A quantum Hall bilayer at total filling 2/5 of graphene's N = 2 Landau level, with Yukawa repulsion

Spin-polarized electrons, half in each of two infinite planes, are confined to graphene's N = 2 Landau level, at total filling ν = 2/5, with no tunnelling. Lengths are in magnetic lengths ℓ, and energies in e²/ℓ. The pair potential is v(r) = exp(−2r)/r, with transform v̂(k) = 2π/√(k² + 4). The level's form factor is F = 1 − (3/4)x + (1/16)x², with x = k². Between the layers it is v_o = v(√(r² + d²)), for separations d = 0.2, 0.6 and 2. We bound ε, the least interaction energy per particle less the uniform mean field, in this projected model.

Bounds are rounded outwards: lower ones and their terms down, and upper ones (the trial states' energies) up. Gaps and percentages come from the printed numbers.

A particle has on average aₘ ≥ 0 partners of relative angular momentum m in its own layer, and bₘ ≥ 0 in the other. The guiding centres Rⱼ have three nonnegative structure factors s = ⟨|Σⱼσⱼ exp(ik·Rⱼ)|²⟩/N, averaged over angles. In s₊, σ = 1 and the mean density's peak is removed; in s₋, σ = ±1 by layer; and in sₓ, σ flips the layer. With [f] = ∫s f exp(−x/2) dx, x = k² and Laguerre's Lₘ(x),

aₘ = 2/5 − 2(−1)ᵐ + ([Lₘ]₊ + [Lₘ]₋)/2, bₘ = 2/5 + ([Lₘ]₊ − [Lₘ]₋)/2, [Lₘ]ₓ = (−1)ᵐ(2 − bₘ).

The last relation holds because swapping a pair's labels is, by the statistics, swapping its positions. Likewise aₘ = 0 for even m. With U_± = F²(v̂ ± v̂_o)/(8π), ε = ε₀ + ([U₊]₊ + [U₋]₋)/2, where ε₀ = −½∫(U₊ + U₋) exp(−x/2) dx = −0.09708, rounded down. Since s ≥ 0, any W ≤ U has [W] ≤ [U], and any Y ≥ 0 has [Y] ≥ 0. A certificate is a W whose moment the constraints bound from below. Interval arithmetic proves each inequality for all x > 0.

d = 0.2.
W₊ = 0.0431L₀ + 0.00295L₁ + 0.0274L₂ + 0.0229L₃ + 0.01135L₄ + 0.00125L₅ = 0.10895 − 0.1781x + 0.1767x²/2 − 0.0808x³/6 + 0.0176x⁴/24 − 0.00125x⁵/120 ≤ U₊
W₋ = 0.0162L₀ + 0.00305L₁ + 0.0098L₂ + 0.0075L₃ + 0.00375L₄ + 0.00025L₅ = 0.04055 − 0.0614x + 0.0573x²/2 − 0.025x³/6 + 0.005x⁴/24 − 0.00025x⁵/120 ≤ U₋
Y = 0.0001L₀ − 0.0001L₁ + 0.0001L₂ = 0.0001 − 0.0001x + 0.0001x²/2 ≥ 0

x | 0.5 | 1.3 | 1.8 | 2.2 | 4.8 | 7.9 | 9.8 | 12.7
U₊ | 0.08001 | 0.00302 | 0.00365 | 0.01949 | 0.1761 | 0.1142 | 0.01199 | 0.2134
W₊ | 0.04035 | −0.00080 | 0.00359 | 0.01799 | 0.1631 | 0.1121 | −0.00357 | 0.1479
U₋ | 0.01672 | 0.00068 | 0.00086 | 0.00476 | 0.05075 | 0.03790 | 0.00426 | 0.08267
W₋ | 0.01650 | 0.00058 | 0.00070 | 0.00454 | 0.05041 | 0.03656 | 0.00203 | 0.07818
Y | 0.00006 | 0.00005 | 0.00008 | 0.00012 | 0.00077 | 0.00243 | 0.00392 | 0.00689

So [W₊]₊ + [W₋]₋ − [Y]ₓ = 0.1468 − 0.2179ν + 0.027b₀ + 0.006a₁ + 0.0177b₂ + 0.0304a₃ + 0.0154b₃ + 0.0076b₄ + 0.0015a₅ + 0.001b₅, and ε ≥ −0.09708 + 0.02982 = −0.06726.

d = 0.6.
W₊ = 0.03935L₀ + 0.00695L₁ + 0.02355L₂ + 0.0188L₃ + 0.00925L₄ + 0.00115L₅ = 0.09905 − 0.1532x + 0.14695x²/2 − 0.0673x³/6 + 0.015x⁴/24 − 0.00115x⁵/120 ≤ U₊
W₋ = 0.03235L₀ + 0.00705L₁ + 0.01895L₂ + 0.0149L₃ + 0.00745L₄ + 0.00105L₅ = 0.08175 − 0.1247x + 0.11885x²/2 − 0.0552x³/6 + 0.0127x⁴/24 − 0.00105x⁵/120 ≤ U₋
Y = 0.0002L₀ − 0.0001L₁ + 0.0001L₂ − 0.0001L₅ = 0.0001 + 0.0004x − 0.0009x²/2 + 0.001x³/6 − 0.0005x⁴/24 + 0.0001x⁵/120 ≥ 0

x | 0.5 | 1 | 1.4 | 1.6 | 2.2 | 4.9 | 7.5 | 9.8
U₊ | 0.06191 | 0.01377 | 0.00071 | 0.00021 | 0.01485 | 0.1349 | 0.1026 | 0.00900
W₊ | 0.03946 | 0.00872 | 0.00015 | 0.00008 | 0.01234 | 0.1261 | 0.1011 | −0.00426
U₋ | 0.03482 | 0.00806 | 0.00043 | 0.00013 | 0.00940 | 0.09628 | 0.07887 | 0.00725
W₋ | 0.03314 | 0.00780 | 0.00038 | 0.00005 | 0.00901 | 0.09548 | 0.07458 | −0.00217
Y | 0.00021 | 0.00020 | 0.00016 | 0.00014 | 0.00013 | 0.00121 | 0.00196 | 0.00083

So [W₊]₊ + [W₋]₋ − [Y]ₓ = 0.161 − 0.1981ν + 0.0072b₀ + 0.014a₁ + 0.0047b₂ + 0.0337a₃ + 0.0039b₃ + 0.0018b₄ + 0.0022a₅ + 0.0002b₅, and ε ≥ −0.09708 + 0.04088 = −0.05620.

d = 2.
W₊ = 0.0393L₀ + 0.00865L₁ + 0.0229L₂ + 0.0182L₃ + 0.0092L₄ + 0.00145L₅ = 0.0997 − 0.1531x + 0.1472x²/2 − 0.0695x³/6 + 0.01645x⁴/24 − 0.00145x⁵/120 ≤ U₊
W₋ = 0.0393L₀ + 0.00875L₁ + 0.0229L₂ + 0.0182L₃ + 0.0092L₄ + 0.00145L₅ = 0.0998 − 0.1532x + 0.1472x²/2 − 0.0695x³/6 + 0.01645x⁴/24 − 0.00145x⁵/120 ≤ U₋
Y = 0.0001L₀ − 0.0001L₁ + 0.0001L₂ = 0.0001 − 0.0001x + 0.0001x²/2 ≥ 0

x | 0.5 | 1 | 1.5 | 2.2 | 4 | 5.6 | 5.8 | 9.2
U₊ | 0.04906 | 0.01104 | 0.00003 | 0.01221 | 0.08870 | 0.1243 | 0.1245 | 0.02562
W₊ | 0.04014 | 0.00929 | −0.00007 | 0.01120 | 0.08666 | 0.1237 | 0.1239 | 0.01477
U₋ | 0.04767 | 0.01079 | 0.00003 | 0.01204 | 0.08808 | 0.1238 | 0.1240 | 0.02559
W₋ | 0.04019 | 0.00929 | −0.00012 | 0.01108 | 0.08636 | 0.1233 | 0.1234 | 0.01395
Y | 0.00006 | 0.00005 | 0.00006 | 0.00012 | 0.00050 | 0.00111 | 0.00120 | 0.00341

So [W₊]₊ + [W₋]₋ − [Y]ₓ = 0.1716 − 0.1994ν + 0.0001b₀ + 0.0174a₁ + 0.0001b₂ + 0.0364a₃ + 0.0029a₅, and ε ≥ −0.09708 + 0.04592 = −0.05116.

Upper bounds come from Hartree–Fock states. In a coherent one every electron is in the layers' even superposition, and in a staggered one each layer has its own shifted copy of the pattern. Three crystals that converged poorly are left out.

State | d = 0.2 | d = 0.6 | d = 2
coherent uniform occupation | −0.0311 | −0.0238 | −0.0195
coherent stripes | −0.0476 (period 5.5) | −0.0366 (period 5.5) | −0.0296 (period 5.5)
coherent triangular crystal of 2-particle bubbles | −0.0491 | −0.0378 | −0.0305
coherent triangular crystal of 3-particle bubbles | −0.0461 | −0.0354 | −0.0287
coherent triangular crystal of 4-particle bubbles | −0.0402 | −0.0308 | −0.0251
staggered stripes | −0.0436 (period 10.5) | −0.0373 (period 5.1) | −0.0377 (period 5.2)
staggered triangular Wigner crystal | −0.0421 | −0.0430 | −0.0434
staggered square Wigner crystal | −0.0401 | −0.0410 | −0.0414
staggered square crystal of 2-particle bubbles | −0.0489 | −0.0411 | −0.0357

Optimized lower bounds follow, first from the pair constraints up to a given m, and last with one group of them left out.

Constraints | d = 0.2 | d = 0.6 | d = 2 | Time
s ≥ 0 alone | −0.0971 | −0.0971 | −0.0971 | –
m ≤ 1 | −0.0971 | −0.0971 | −0.0971 | 0.08 s
m ≤ 3 | −0.0846 | −0.0794 | −0.0784 | 0.1 s
m ≤ 5 | −0.0665 | −0.0550 | −0.0505 | 0.2 s
m ≤ 7 | −0.0665 | −0.0548 | −0.0495 | 0.3 s
m ≤ 11 | −0.0663 | −0.0546 | −0.0494 | 0.4 s
m ≤ 15 | −0.0663 | −0.0546 | −0.0494 | 0.6 s
m ≤ 19 | −0.0662 | −0.0546 | −0.0493 | 0.8 s
m ≤ 19 without the statistics' zeros | −0.0664 | −0.0546 | −0.0494 | –
m ≤ 18 without aₘ ≥ 0 | −0.0957 | −0.0952 | −0.0951 | –
m ≤ 19 without bₘ ≥ 0 | −0.0750 | −0.0568 | −0.0494 | –
m ≤ 19 without sₓ ≥ 0 | −0.0662 | −0.0546 | −0.0493 | –

With gaps relative to the best trial energy:
At d = 0.2, −0.0662 ≤ ε ≤ −0.0491 (35%).
At d = 0.6, −0.0546 ≤ ε ≤ −0.0430 (27%).
At d = 2, −0.0493 ≤ ε ≤ −0.0434 (14%).

The first amplitudes at the relaxations' optima are uncertified, and 0 means under 0.0005.

m | 0 | 1 | 2 | 3 | 4 | 5 | 6 | 7
pseudopotential Vₘ in a layer | 0.0942 | 0.0275 | 0.0540 | 0.0421 | 0.0228 | 0.00572 | 0.00203 | 0.000823
d = 0.2, Vₘ across | 0.0613 | 0.0214 | 0.0341 | 0.0270 | 0.0152 | 0.00515 | 0.00193 | 0.000795
d = 0.2, aₘ | 0 | 0 | 0 | 0 | 0 | 0 | 0 | 2.94
d = 0.2, bₘ | 0 | 1.20 | 0 | 0 | 0 | 0 | 3.27 | 0.40
d = 0.6, Vₘ across | 0.0261 | 0.0115 | 0.0140 | 0.0112 | 0.00677 | 0.00311 | 0.00137 | 0.000616
d = 0.6, aₘ | 0 | 0 | 0 | 0 | 0 | 0 | 0 | 2.86
d = 0.6, bₘ | 0 | 1.19 | 0 | 0 | 0 | 0 | 3.36 | 0.31
d = 2, Vₘ across | 0.00137 | 0.000867 | 0.000732 | 0.000573 | 0.000401 | 0.000257 | 0.000156 | 0.0000916
d = 2, aₘ | 0 | 0 | 0 | 0 | 0 | 0 | 0 | 0.85
d = 2, bₘ | 0 | 1.35 | 0 | 0 | 0 | 0.61 | 2.12 | 0